N-representability conditions along a potential curve: starting from the π electrons of cyclopropenone

We compare three geometries.
A. Cyclopropenone (C₃H₂O, SMILES O=C1C=C1, with its heavy atoms numbered from the left). Bond lengths in Å: O–C2 1.19; C2–C3, C2–C4 1.43; C3–C4 1.35.
B. Cyclopropenone, with its C2–C4 bond stretched from 1.43 to 1.80 Å. Bond lengths in Å: O–C2 1.17; C2–C3 1.38; C3–C4 1.35.
C. Cyclopropenone, with its C2–C4 bond stretched from 1.43 to 2.20 Å. Bond lengths in Å: O–C2 1.14; C2–C3 1.34; C3–C4 1.40.

We keep 4 electrons in 4 atom-centred combinations of RHF/6-31G orbitals, and freeze the other 24. They are 1 = p(O), 2 = p(C2), 3 = p(C3), 4 = p(C4).

H = Σ h_pq E_pq + ½ Σ (pq|rs)(E_pq E_rs − δ_qr E_ps), where E_pq = a_p†a_q + b_p†b_q, and a and b annihilate up and down electrons. Our bounds are for this finite model, defined by these rounded integrals, with h_pq = h_qp, (pq|rs) = (qp|rs) = (rs|pq) and all others zero. Repulsion integrals under 2 were replaced by their mean field. All energies are in millihartree. H leaves out the nuclear repulsion and the frozen electrons' energy, which change with the geometry, so only the gaps can be compared between geometries. Each integral is given at A/B/C.
h11 = −1521/−1600/−1744, h22 = −1425/−1440/−1499, h33 = −1170/−1215/−1225, h44 = −1170/−1015/−842, h12 = −162/−170/−182, h13 = 11/16/16, h14 = 11/2/−3, h23 = −105/−120/−132, h24 = −106/−37/3, h34 = −128/−135/−129
(11|11) = 817/829/838, (11|22) = 378/380/384, (11|33) = 198/197/203, (11|44) = 198/184/165, (22|22) = 668/665/668, (22|33) = 317/326/336, (22|44) = 317/266/225, (33|33) = 630/626/621, (33|44) = 325/326/320, (44|44) = 630/624/623
(12|12) = 5/5/5, (23|23) = 3/4/5, (24|24) = 3/0/0, (34|34) = 4/5/4
(11|12) = −15/−14/−12, (11|13) = 8/9/11, (11|14) = 8/4/3, (11|23) = −6/−8/−10, (11|24) = −6/−3/−2, (22|12) = −8/−4/0, (22|23) = −4/−6/−10, (22|24) = −4/−5/−3, (22|34) = 0/0/−2, (33|12) = −6/−6/−6, (33|13) = 7/8/9, (33|23) = −3/−5/−8, (33|24) = 2/2/0, (33|34) = −8/−10/−11, (44|12) = −6/−3/−2, (44|13) = 0/0/2, (44|14) = 7/5/3, (44|23) = 2/0/0, (44|24) = −3/−2/0, (44|34) = −8/−9/−9

We want one set of conditions that bounds the energy E of the lowest singlet well at all three geometries. Which are needed where? The variational 2-RDM (two-electron reduced density matrix) lower bound, or bootstrap, is a semidefinite program. Its unknowns are the one- and two-body moments (expectation values), and it minimizes ⟨H⟩ under conditions that the true state meets. The moments that it finds, the minimizer, need not be those of any state. They can be taken real, and averaged over spin rotations. We start with the sum rules ⟨N⟩ = 4, ⟨E_pq N⟩ = 4⟨E_pq⟩ and ⟨S²⟩ = 0, and with ⟨O†O⟩ ≥ 0 for every O that removes two electrons (the P condition), adds two (Q) or moves one (G). At each step we try further conditions, going on to larger ones, up to a limit, if none gains much. We shortlist them by their results, and from that list keep the cheapest that lowers the largest gap at least three quarters as much as the best.

For orbital 1, say, α1 = a1†a1, β1 = b1†b1, α1′ = 1 − α1, n1 = E11, q1 = n1 − 1, S1 is its spin, and s1 projects on single occupation. Numbers are computed in floating point unless they are called proved. Proved bounds are rounded outwards. Unproved energies and gains can be off by 1 in their last digit, as we round them so that they add up. Working uses the printed numbers, an expectation value given without working uses the unrounded moments, and a 0 may be a small number rounded.

The upper bounds come from trial states. Their main configurations are given as the number of electrons in each orbital, with their weights rounded down.
At A, the lowest singlet eigenvector is at −4078.722, with 1111 31.6%, 2011 21.0%, 2101 6.7%, 2110 6.7%, 1102 6.4%, 1120 6.3%.
At B, the lowest singlet eigenvector is at −4144.533, with 1111 27.1%, 2011 19.0%, 1120 12.6%, 2020 10.7%, 2110 9.6%, 2101 5.0%.
At C, the lowest singlet eigenvector is at −4339.602, with 2110 22.6%, 2020 18.0%, 1120 14.7%, 1111 12.8%, 2011 11.6%, 1210 7.6%.

Step 1. P, Q and G leave gaps of 1.321, 2.010 and 1.263.

We look at A. We show a few of the moments, rounded, in units of 10⁻⁴. We mostly pick ones that differ a lot from the trial state's, or that a test below depends on.
moment | meaning | trial state | minimizer
s2 | p(C2) singly occupied | 5808 | 5935
S1·S3 | spin correlation of p(O) and p(C3) | −302 | −318
S2·S3 | spin correlation of p(C2) and p(C3) | −505 | −542
S2·S4 | spin correlation of p(C2) and p(C4) | −514 | −569
E21 | an electron from p(O) to p(C2) | 7896 | 7845
E32 | an electron from p(C2) to p(C3) | 3592 | 3601
E42 | an electron from p(C2) to p(C4) | 3609 | 3628
Against the trial state, the minimizer changes the terms of H that move no electrons by −3.63. Among the others, it saves most on moving an electron from p(C2) to p(C4) (−0.42), then an electron from p(C2) to p(C3) (−0.22).

To find the numbered tests, we scan thousands of simple inequalities at the minimizer, and pick a few that it breaks, favouring short ones with a large estimated gain.

Erdahl's T2 condition is ⟨O†O + OO†⟩ ≥ 0 for any sum O of products of a creator followed by two annihilators. The three-body terms cancel.
(1) This tests the amplitude for moving an electron from p(O) to p(C2) with the T2 operators u = b2†a3a4, v = b1†a3a4 and w = b4†a3a4, writing (u,v) for ⟨u†v + vu†⟩.
(u,u) = ⟨β2′α3α4 + β2α3′α4′⟩ = ⟨β2 − β2α3 − β2α4 + α3α4⟩ = 4096 − 1835 − 1842 + 4 = 423
(v,v) = ⟨β1′α3α4 + β1α3′α4′⟩ = ⟨β1 − β1α3 − β1α4 + α3α4⟩ = 7059 − 3157 − 3148 + 4 = 758
(w,w) = ⟨α3α4β4′ + α3′α4′β4⟩ = ⟨β4 + α3α4 − α3β4 − α4β4⟩ = 4423 + 4 − 2740 − 1116 = 571
(u,v) = ⟨b2†b1 − b2†b1α3 − b2†b1α4⟩ = 3922 − 1689 − 1693 = 540
(u,w) = ⟨b4†b2 − b4†b2α3 − b4†b2α4⟩ = 1814 − 1000 − 673 = 141
(v,w) = ⟨b4†b1 − b4†b1α3 − b4†b1α4⟩ = −1198 − (−689) − (−412) = −97
For O = 8u − 6v − 3w, (O,O) = 64(423) + 36(758) + 9(571) − 96(540) − 48(141) + 36(−97) = −2601, which is impossible. The trial state gives 337.

We look at B.
moment | meaning | trial state | minimizer
q1q3 | excess electrons in p(O) times excess electrons in p(C3) | 282 | 447
S1·S3 | spin correlation of p(O) and p(C3) | −209 | −109
S1·S4 | spin correlation of p(O) and p(C4) | −387 | −499
S2·S3 | spin correlation of p(C2) and p(C3) | −872 | −1013
E32 | an electron from p(C2) to p(C3) | 4419 | 4449
Against the trial state, the minimizer changes the terms of H that move no electrons by −4.57. Among the others, it saves most on moving an electron from p(C2) to p(C3) (−0.88).

(2) This tests the amplitude for moving an electron from p(C3) to p(C4) with the T2 operators u = b3†a1a2, v = b4†a1a2 and w = b2†a1a3.
(u,u) = ⟨α1α2β3′ + α1′α2′β3⟩ = ⟨β3 + α1α2 − α1β3 − α2β3⟩ = 449
(v,v) = ⟨α1α2β4′ + α1′α2′β4⟩ = ⟨β4 + α1α2 − α1β4 − α2β4⟩ = 755
(w,w) = ⟨α1β2′α3 + α1′β2α3′⟩ = ⟨β2 − α1β2 + α1α3 − β2α3⟩ = 2338
(u,v) = ⟨b4†b3 − b4†b3α1 − b4†b3α2⟩ = −550
(u,w) = ⟨−a3†b3†b2a2⟩ = −314
(v,w) = ⟨−a3†b4†b2a2⟩ = −192
For O = 5u + 4v + w, (O,O) = 25(449) + 16(755) + 2338 + 40(−550) + 10(−314) + 8(−192) = −1033, which is impossible. The trial state gives 268. Mixing in 1033/1301 ≈ 79% of the trial state would repair it, so alone it can close at most that much of the gap.

We look at C.
moment | meaning | trial state | minimizer
q2n4 | excess electrons in p(C2) times electrons in p(C4) | −927 | −874
S1·S2 | spin correlation of p(O) and p(C2) | −2105 | −2159
S3·S4 | spin correlation of p(C3) and p(C4) | −1881 | −1942
E21 | an electron from p(O) to p(C2) | 6719 | 6728
E43 | an electron from p(C3) to p(C4) | 6385 | 6399
Against the trial state, the minimizer changes the terms of H that move no electrons by −1.52. Among the others, it saves most on moving an electron from p(C3) to p(C4) (−0.43), then an electron from p(O) to p(C2) (−0.41).

(3) This tests the amplitude for moving an electron from p(O) to p(C2) with the T2 operators u = b2†a3a4, v = b1†a3a4 and w = b3†a2a4.
(u,u) = ⟨β2′α3α4 + β2α3′α4′⟩ = ⟨β2 − β2α3 − β2α4 + α3α4⟩ = 668
(v,v) = ⟨β1′α3α4 + β1α3′α4′⟩ = ⟨β1 − β1α3 − β1α4 + α3α4⟩ = 1542
(w,w) = ⟨α2β3′α4 + α2′β3α4′⟩ = ⟨β3 − α2β3 + α2α4 − β3α4⟩ = 2704
(u,v) = ⟨b2†b1 − b2†b1α3 − b2†b1α4⟩ = 835
(u,w) = ⟨−a3†b3†b2a2⟩ = −620
(v,w) = ⟨−a3†b3†b1a2⟩ = 329
For O = 10u − 6v + 3w, (O,O) = 100(668) + 36(1542) + 9(2704) − 120(835) + 60(−620) − 36(329) = −2596, which is impossible. The trial state gives 663. So alone it can close at most 2596/3259 ≈ 80% of the gap.

T1 is like T2, but for products of three annihilators. Braces limit O to some orbitals. Three sets in braces give the orbitals for each of O's three factors. Doublet or quartet limits O to that spin. We can ask that a few orbitals have a positive reduced density matrix, with only the electron numbers and spins that the other orbitals can complete. Its higher moments are new unknowns, shared with any other condition on those orbitals.
A condition's cost is its number of Lagrange multipliers: one for an equation or inequality, and r(r + 1)/2 for each spin block with r rows, which makes 424 for P, Q and G. Its gain is the rise in the bound when we add it and solve again.
To search for good orbitals for a type of condition, we estimate the gains of many choices at one geometry, solve with up to three of the most promising, and list the best at that geometry. Other candidates may just take the orbitals of a numbered test. In all we solve with 13 conditions, and list 9.
condition | cost | gain at A | gain at B | gain at C | largest gap
(2) alone | 1 | 0.025 | 0.581 | 0.000 | 1.429
(3) alone | 1 | 0.000 | 0.000 | 0.334 | 2.010
(2) with any coefficients | 6 | 0.236 | 0.678 | 0.257 | 1.332
(3) with any coefficients | 6 | 0.066 | 0.613 | 0.338 | 1.397
quartet T1 | 10 | 0.000 | 0.000 | 0.000 | 2.010
density matrix of {1,2} | 15 | 0.000 | 0.000 | 0.000 | 2.010
(1) for every choice of orbitals | 24 | 0.514 | 0.236 | 0.000 | 1.774
T1 on {1,2,3} | 37 | 0.833 | 1.307 | 0.747 | 0.703
T2 on {1,2,3,4}†{3}{4} | 46 | 0.569 | 0.315 | 0.096 | 1.695
We keep T1 on {1,2,3}, and the gaps become 0.488, 0.703 and 0.516.

Step 2. The largest gap is at B.
moment | meaning | trial state | minimizer
S1·S3 | spin correlation of p(O) and p(C3) | −209 | −103
S2·S3 | spin correlation of p(C2) and p(C3) | −872 | −987
S2·S4 | spin correlation of p(C2) and p(C4) | −238 | −127
E32 | an electron from p(C2) to p(C3) | 4419 | 4470
E42 | an electron from p(C2) to p(C4) | 2839 | 2775

(4) This tests the amplitude for moving an electron from p(C2) to p(C3) with the T2 operators u = b4†a3a4, v = b4†a2a3 and w = b4†a2a4.
(u,u) = ⟨α3α4β4′ + α3′α4′β4⟩ = ⟨β4 + α3α4 − α3β4 − α4β4⟩ = 428
(v,v) = ⟨α2α3β4′ + α2′α3′β4⟩ = ⟨β4 + α2α3 − α2β4 − α3β4⟩ = 1213
(w,w) = ⟨α2α4β4′ + α2′α4′β4⟩ = ⟨β4 + α2α4 − α2β4 − α4β4⟩ = 2736
(u,v) = ⟨−a4†a2α3 + a4†a2β4⟩ = 467
(u,w) = ⟨a3†a2α4 − a3†a2β4⟩ = −737
(v,w) = ⟨a4†a3α2 − a4†a3β4⟩ = 232
For O = 16u − 7v + 5w, (O,O) = 256(428) + 49(1213) + 25(2736) − 224(467) + 160(−737) − 70(232) = −1363, which is impossible. The trial state gives 792. So alone it can close at most 1363/2155 ≈ 63% of the gap.

We solve with 12 conditions, and list 7.
condition | cost | gain at A | gain at B | gain at C | largest gap
(4) alone | 1 | 0.000 | 0.063 | 0.000 | 0.640
quartet T1 | 10 | 0.000 | 0.000 | 0.000 | 0.703
(4) for every choice of orbitals | 24 | 0.000 | 0.063 | 0.000 | 0.640
T1 on {2,3,4} | 37 | 0.242 | 0.197 | 0.117 | 0.506
T1 on {1,2,4} | 37 | 0.155 | 0.137 | 0.046 | 0.566
quartet T2 on {1,2,3}†{1,4}{2,4} | 45 | 0.076 | 0.202 | 0.106 | 0.501
quartet T2 on {2,3,4}†{1,4}{2,4} | 45 | 0.154 | 0.287 | 0.233 | 0.416
We keep quartet T2 on {2,3,4}†{1,4}{2,4}, and the gaps become 0.334, 0.416 and 0.283.

Step 3. The largest gap is at B.
moment | meaning | trial state | minimizer
S1·S3 | spin correlation of p(O) and p(C3) | −209 | −143
S1·S4 | spin correlation of p(O) and p(C4) | −387 | −466
S2·S4 | spin correlation of p(C2) and p(C4) | −238 | −166
E32 | an electron from p(C2) to p(C3) | 4419 | 4445
E41 | an electron from p(O) to p(C4) | −2493 | −2537

T2′ extends T2 by letting each of its two squares add its own single annihilators, on any of the same orbitals, to O.
We solve with 17 conditions, and list 7.
condition | cost | gain at A | gain at B | gain at C | largest gap
quartet T2 on {4}†{2,4}{3,4} | 6 | 0.000 | 0.001 | 0.000 | 0.415
density matrix of {1,2} | 15 | 0.065 | 0.000 | 0.000 | 0.416
T1 on {2,3,4} | 37 | 0.128 | 0.094 | 0.079 | 0.322
density matrix of {1,2,3} | 78 | 0.289 | 0.358 | 0.247 | 0.058
T2′ on {1,2} | 81 | 0.000 | 0.000 | 0.000 | 0.416
all of T1 | 220 | 0.333 | 0.406 | 0.281 | 0.010
T2 on {2,3,4}†{2,3}{3,4} | 276 | 0.117 | 0.221 | 0.121 | 0.217
We keep the density matrix of {1,2,3}, and the gaps become 0.045, 0.058 and 0.036.

The non-parallelity error, the largest gap less the smallest, has gone from 0.747 to 0.022. For comparison, P, Q and G would leave 0.001, 0.010 and 0.002 with all of T1 at a cost of 220, or 0.000, 0.000 and 0.000 with all of T2′ at a cost of 2928.

For the conditions that we kept, the Lagrange multipliers write H as a constant plus terms with nonnegative expectation values (a sum-of-squares certificate, too long to print). Rounding them and the trial states, checking in exact arithmetic and rounding the result outwards proves −4078.768 ≤ E(A) ≤ −4078.721, −4144.592 ≤ E(B) ≤ −4144.532 and −4339.638 ≤ E(C) ≤ −4339.601.
Evaluating the certificate in the trial state shows where the remaining gap at B is, rounded so as to add up: 0.015 in P, 0.002 in Q, 0.034 in G, 0.002 in quartet T2 on {2,3,4}†{1,4}{2,4} and 0.005 in the density matrix of {1,2,3}. The other condition has under 0.001.